Quantum bond vibrations in a C₁₂H₁₀²⁺ skeleton with one six-membered ring and one seven-membered ring

In a Su–Schrieffer–Heeger model without Coulomb terms, 10 π electrons in all, each of spin ½, move on 12 carbon atoms, bonded along 1–2–3–4–5–6–7–8–2, 4–12–11–10–9–5. The one-electron matrix h has −t on each of the 13 bonds, and each t is the coordinate of its own untruncated oscillator, with the potential (t − 1)²/κ and the quantum ω. In units of an unstrained bond's hopping, κ = 0.5 and ω = 0.1. Enclose the ground energy E, counted from the free oscillators' zero-point energy.

Bounds are rounded outwards (lower ones down, upper ones up), and both terms of a bond's energy are rounded so as to lower it. The tables' gaps come from the printed numbers.

At t = 1, det(x + h) = x¹² − 13x¹⁰ + 61x⁸ − 128x⁶ − 2x⁵ + 120x⁴ + 6x³ − 41x² − 4x + 1. The occupied Hückel levels are −2.316, −1.814, −1.471, −1.191, −0.893, which before rounding give −15.368. A Lewis structure that doubles 1–2, 3–4, 5–6, 7–8, 9–10, at t = 1.5, gives E ≤ −5·2.5 = −12.5.

At any geometry the electrons' energy is at least −tr|X| − 2μ, with X = h − μ, and tr|X| ≤ tr(A + XA⁻¹X)/2 for every matrix A > 0. That is quadratic in the t's, so H lies above a set of softened harmonic oscillators. For μ = 0 and a diagonal A, each atom adds −A/2. A bond gains −ct², with c the mean of 1/A on its two atoms, and its ground energy is −c/(1 − κc) + (ω/2)(√(1 − κc) − 1).
A = 2, as in McClelland's bound, gives E ≥ −12·1 − 13(0.6667 + 0.0067) = −20.7542. Better, take A = 1.4 on the one atom with one bond, 1.9 on the eight atoms with two bonds and 2.3 on the three atoms with three bonds:
one bond of type 1–3: c = 185/322, 1 − κc = 459/644, energy −0.8062 − 0.0078
five bonds of type 2–2: c = 10/19, 1 − κc = 14/19, energy −0.7143 − 0.0071
six bonds of type 2–3: c = 210/437, 1 − κc = 332/437, energy −0.6326 − 0.0065
one bond of type 3–3: c = 10/23, 1 − κc = 18/23, energy −0.5556 − 0.0058
So E ≥ −(1·1.4 + 8·1.9 + 3·2.3)/2 − 1·0.814 − 5·0.7214 − 6·0.6391 − 1·0.5614 = −20.567.

From above, relaxing the bonds to t = 1 + κp, with p the bond order, moves the levels to −2.97, −2.35, −1.92, −1.54, −1.20, at an elastic cost of 2.302. From the unrounded levels, that determinant gives E ≤ −17.667, and mixing in states with one phonon and one electron–hole pair gives E ≤ −17.704 (20 ms). The unrounded levels' HOMO–LUMO gap goes from 0.776 to 1.038. The tables give upper minus lower bound relative to the upper bound's gain over Hückel, here 2.336. The choice A = |X|, with μ at the Fermi level, makes the inequality exact at one geometry. At the relaxed one its diagonal is 1.20, 2.15, 1.65, 2.07, 2.06, 1.71, 1.80, 1.69, 1.73, 1.78, 1.78, 1.72. The first two rows are worked above, and each later bound is a separate certificate with a full matrix A.
A | E ≥ | gap
a number | −20.7542 | 131%
by number of bonds | −20.567 | 123%
|X| with every t ≈ 1.30 | −17.830 | 5.4%
|X| at the relaxed geometry | −17.813 | 4.7%
optimized (40 ms) | −17.811 | 4.6%

At the relaxed geometry the comparison potential touches the true one and is convex, so for classical nuclei that geometry is the global minimum (to 10⁻⁶ in energy). The optimized A leaves frequencies of 0.66, 0.72, 0.72, 0.74, 0.75, 0.78, 0.78, 0.80, 0.82, 0.84, 0.84, 0.86, 0.87 times ω. Against the determinant it loses 0.144, 1.4% of that in the potential's minimum and 98.6% in zero-point energy, while the phonon admixture gains 0.037. Uncertified:
bonds | Hückel p | relaxed t | mean t in the lower bound
1–2 | 0.61 | 1.31 | 1.31
2–3 | 0.55 | 1.27 | 1.27
2–8 | 0.51 | 1.25 | 1.25
3–4 | 0.56 | 1.28 | 1.28
4–5 | 0.48 | 1.24 | 1.24
4–12 | 0.57 | 1.28 | 1.28
5–6 | 0.52 | 1.25 | 1.26
5–9 | 0.59 | 1.29 | 1.29
6–7 | 0.66 | 1.33 | 1.33
7–8 | 0.65 | 1.33 | 1.32
9–10 | 0.68 | 1.34 | 1.34
10–11 | 0.62 | 1.31 | 1.30
11–12 | 0.69 | 1.35 | 1.35

one change | range of relaxed t | E ≥, relaxed A | E ≥, optimized A | E ≤ | gap
ω = 0.03 | as above | −17.712 | −17.711 | −17.679 | 1.4%
ω = 0.3 | as above | −18.103 | −18.085 | −17.767 | 13%
ω = 0.5 | as above | −18.393 | −18.347 | −17.819 | 22%
ω = 1 | as above | −19.119 | −18.964 | −17.922 | 41%
κ = 0.1 | 1.05 to 1.07 | −15.860 | −15.860 | −15.836 | 5.1%
κ = 0.2 | 1.10 to 1.14 | −16.350 | −16.350 | −16.304 | 4.9%
κ = 0.3 | 1.15 to 1.21 | −16.839 | −16.838 | −16.771 | 4.8%
κ = 1.2 | 1.59 to 1.86 | −21.214 | −21.197 | −20.960 | 4.2%
κ = 1.5 | 1.72 to 2.09 | unstable | −22.653 | −22.354 | 4.3%